Binary alloy on the hcp lattice, with V₁, V₁′, V₃ and V₄

The infinite hcp lattice consists of the integer points (x, y, z) with x − y ≡ 0 mod 3 for even z and x − y ≡ 1 mod 3 for odd z, with metric R² = x² + xy + y² + 2z². Each site has an occupation n = 0 or 1, and H = Σ V nᵢnⱼ, counting each pair once, with couplings labelled by symmetry class. A solute atom has n = 1, and a host atom n = 0.

class | R² | example | pairs per site
1 | 3 | (0,0,0) to (1,1,0), Δz = 0 | 3
1′ | 3 | (0,0,0) to (1,0,1), Δz = ±1 | 3
3 | 8 | (0,0,0) to (0,0,2) | 1
4 | 9 | (0,0,0) to (2,1,1), Δz = ±1 | 6

Bound the least energy per site E₀ at each concentration θ from 0 to 1/3, for (V₁, V₁′, V₃, V₄) = (6, 5, 2, 1) and (4, 1, −1, −1).

With spatial averages θ = ⟨n⟩ and P = ⟨nᵢnⱼ⟩, the energy per site is E = 3V₁P₁ + 3V₁′P₁′ + V₃P₃ + 6V₄P₄. An inequality that holds in every state of a small cluster can be averaged over all the cluster's symmetry images. That makes it a linear constraint on these moments in any configuration, periodic or not. Below, a, b, c, … are the values on a cluster's sites, in order, and brackets give the classes of their pairs. Coexisting domains of two structures attain the chord between their points (θ, E). Kanamori's method proves a chord to be E₀ by writing E minus the chord as a sum of nonnegative terms.

For (6, 5, 2, 1), E = 18P₁ + 15P₁′ + 2P₃ + 6P₄. A search of periodic cells suggests these structures, with moments (θ, P₁, P₁′, P₃, P₄):
I: the pure host; (0, 0, 0, 0, 0); E = 0
II: solute atoms only where 2x − z ≡ 1 mod 6 (6-site cell, space group R32); (1/6, 0, 0, 0, 0); E = 0
III: solute atoms only at (0,0,0), (0,2,1), with periods (0,0,2), (2,2,0), (−2,4,0) (8-site cell, D0₁₉ order); (1/4, 0, 0, 1/4, 0); E = 1/2
IV: solute atoms only where y + z ≡ 0 mod 3 (6-site cell, space group C2/c); (1/3, 0, 1/9, 0, 1/9); E = 7/3

Chord I–II is exact, as E = 18P₁ + 15P₁′ + 2P₃ + 6P₄ ≥ 0.
On the 11-site cluster a (2,−1,0), b (0,0,0), c (1,1,0), d (−1,2,0), e (0,−1,1), f (1,0,1), g (−1,1,1), k (2,1,1), l (0,2,1), m (0,0,2), o (1,1,2), add these lines, whose means follow the arrows:
  −(e + k) − 2(a + b + c + d + f) → −12θ
  2(ab + ac + bc + bd + cd + fg + fl) + ef + eg + fk + gl + kl + mo → 20P₁
  2(af + be + bf + bg + cf + ck + cl + dg + dl + em + ko) → 22P₁′
  2(bm + co) → 4P₃
  2(ag + al) + bk + ce + de + dk → 8P₄
  2df + ae + ak − 2(go + lm) → 0, in a further class 2, with R² = 6
  2ad − (el + gk) → 0, in a further class 4′, with R² = 9
Over 2¹¹ states the least sum is −2, so L₁ = 1 − 6θ + 10P₁ + 11P₁′ + 2P₃ + 4P₄ ≥ 0.
Chord II–III is exact, as E − (6θ − 1) = L₁ + 8P₁ + 4P₁′ + 2P₄ ≥ 0.
On the tetrahedron a (0,0,0), b (1,1,0), c (−1,2,0), d (0,−1,1) [ab, ac, bc in class 1; ad in 1′; bd, cd in 4], the integer N = a+b+c+d has ⟨N⟩ = 4θ and ⟨N²⟩ = 4θ + 6P₁ + 2P₁′ + 4P₄, so (N−1)(N−2) ≥ 0 gives L₂ = 1 − 4θ + 3P₁ + P₁′ + 2P₄ ≥ 0.
On the triangular bipyramid a (1,0,−1), b (2,−1,0), c (0,0,0), d (1,1,0), e (1,0,1) [bc, bd, cd in 1; ab, ac, ad, be, ce, de in 1′; ae in 3], N = a+b+c+d+e has ⟨N⟩ = 5θ and ⟨N²⟩ = 5θ + 6P₁ + 12P₁′ + 2P₃, so (N−1)(N−2) ≥ 0 gives L₃ = 1 − 5θ + 3P₁ + 6P₁′ + P₃ ≥ 0.
Chord III–IV is exact, as E − (22θ − 5) = 3L₂ + 2L₃ + 3P₁ ≥ 0.

The formation energies E − 41θ are −41/6 (II), −39/4 (III) and −34/3 (IV). A linear program at fixed θ also bounds E₀, starting from the range that the one-site moment leaves each term alone (Fréchet's inequalities). The table gives its bound at the θ of II, III and IV as larger clusters are admitted, and the worst gap there, relative to the 20/9 by which IV beats a random arrangement with the same θ, which has E = 41/9.

θ | 1/6 | 1/4 | 1/3 | gap
each term alone (Fréchet) | 0 | 0 | 0 | 105%
plus L on ≤ 4 sites | 0 | 0 | 1 | 60%
plus L on ≤ 5 sites | 0 | 1/2 | 7/3 | 0
plus L on ≤ 11 sites | 0 | 1/2 | 7/3 | 0

For (4, 1, −1, −1), E = 12P₁ + 3P₁′ − P₃ − 6P₄. The candidates are:
I: θ = 0, E = 0
V: solute atoms only where 4x − y ≡ 0, 7 mod 18 (12-site cell, space group P2₁/m); (1/6, 0, 0, 1/6, 1/12); E = −2/3
VI: solute atoms only where y + 2z ≡ 0 mod 4 (8-site cell, space group Pmmn); (1/4, 0, 0, 1/4, 1/12); E = −3/4
VII: solute atoms only where x ≡ 0 mod 3 (6-site cell, space group Cmcm); (1/3, 0, 1/9, 1/3, 1/9); E = −2/3

On (0,0,0), (0,0,2) [in class 3], L₄ = ⟨b(1−a)⟩ = θ − P₃ ≥ 0.
On (0,0,0), (−1,2,0), (2,1,1) [ab in 1; ac, bc in 4], (a+b−c)(a+b−c−1) ≥ 0 gives L₅ = θ + P₁ − 2P₄ ≥ 0.
Chord I–V is exact, as E + 4θ = L₄ + 3L₅ + 9P₁ + 3P₁′ ≥ 0.
On a (2,−1,0), b (0,0,0), c (1,1,0), d (−1,2,0), e (0,3,0), f (1,0,1), g (−1,1,1), k (2,1,1), l (0,2,1), add:
  6k + 3(a + e) − 2(b + c + d + f + g + l) → 0
  8(bd + fg + fl + gl) + 3(ab + de + fk + kl) + 2(bc + cd) → 48P₁
  5(bg + dg) + 2(bf + cf + cl + dl) − 3(af + el) → 12P₁′
  −3(ag + al + ef + eg) − 6(bk + dk) → −24P₄
  2(bl + cg + df) − 3(ak + ek) → 0, in class 2
Over 2⁹ states the least sum is −2, so L₆ = 1 + 24P₁ + 6P₁′ − 12P₄ ≥ 0.
Chord V–VI is exact, as E − (−θ − 1/2) = L₄ + (1/2)L₆ ≥ 0.
On a (2,−1,0), b (0,0,0), c (3,0,0), d (1,1,0), e (−1,2,0), f (2,2,0), g (0,3,0), k (3,−1,1), l (1,0,1), m (−1,1,1), o (2,1,1), p (0,2,1), r (1,3,1), add:
  −(a + b + c + e + f + g) − 6d → −12θ
  4(ac + ad + bd + be + cd + de + df + dg + fg) + 3(ab + cf + eg) + 2(kl + ko + lm + mp + or + pr) + lo + lp + op → 60P₁
  ak + al + bl + bm + ck + co + em + ep + fo + fr + gp + gr → 12P₁′
  −2(am + bk + cr + er + fk + gm) − 3(ap + bo + cp + eo + fl + gl) → −30P₄
Over 2¹³ states the least sum is −6, so L₇ = 1 − 2θ + 10P₁ + 2P₁′ − 5P₄ ≥ 0.
On the sites of L₇, add:
  −6d → −6θ
  4(ac + be + fg + kl + ko + lm + mp + or + pr) + 3(ab + ad + bd + cd + cf + de + df + dg + eg) + 2(lo + lp + op) → 69P₁
  ak + bm + ck + dl + do + dp + em + fr + gr → 9P₁′
  −3(am + bk + cr + er + fk + gm) − 4(ap + bo + cp + eo + fl + gl) → −42P₄
Over 2¹³ states the least sum is −6, so L₈ = 2 − 2θ + 23P₁ + 3P₁′ − 14P₄ ≥ 0.
On the sites of L₇, add:
  2(a + b + c + e + f + g + k + m + r) − 6d → 12θ
  10(kl + ko + lm + mp + or + pr) + 8(lo + lp + op) + 6(ac + ad + bd + be + cd + de + df + dg + fg) + 3(ab + cf + eg) → 147P₁
  3(ak + bm + ck + em + fr + gr) − 2(al + bl + co + ep + fo + gp) → 6P₁′
  −7(am + bk + cr + er + fk + gm) − 8(ap + bo + cp + eo + fl + gl) → −90P₄
  2(ag + bf + ce) − 2(km + kr + mr) → 0, in a further class 6, with R² = 12
Over 2¹³ states the least sum is −6, so L₉ = 2 + 4θ + 49P₁ + 2P₁′ − 30P₄ ≥ 0.
On a cluster of 13 sites, optimized weights (not listed), checked on all 2¹³ states, give L₁₀ = 3 − 7θ + 32P₁ + 10P₁′ − 15P₄ ≥ 0.
Chord VI–VII is not proved: E − (θ − 134/129) = L₄ + (34/215)L₇ + (1/43)L₈ + (23/645)L₉ + (164/645)L₁₀ ≥ 0 falls 5/129 short, at moments (40/129, 4/129, 8/129, 40/129, 7/43) for which no structure was found.
The formation energies E − 8θ are −2 (V), −11/4 (VI) and −10/3 (VII). At θ = 1/3 the linear program's bound, with Fréchet's inequalities always kept, drops from −155/222 to −32/45 without L₇, −109/156 without L₈ and −28/39 without L₁₀. No other single L matters there.

The searches whose results were kept took 2 s.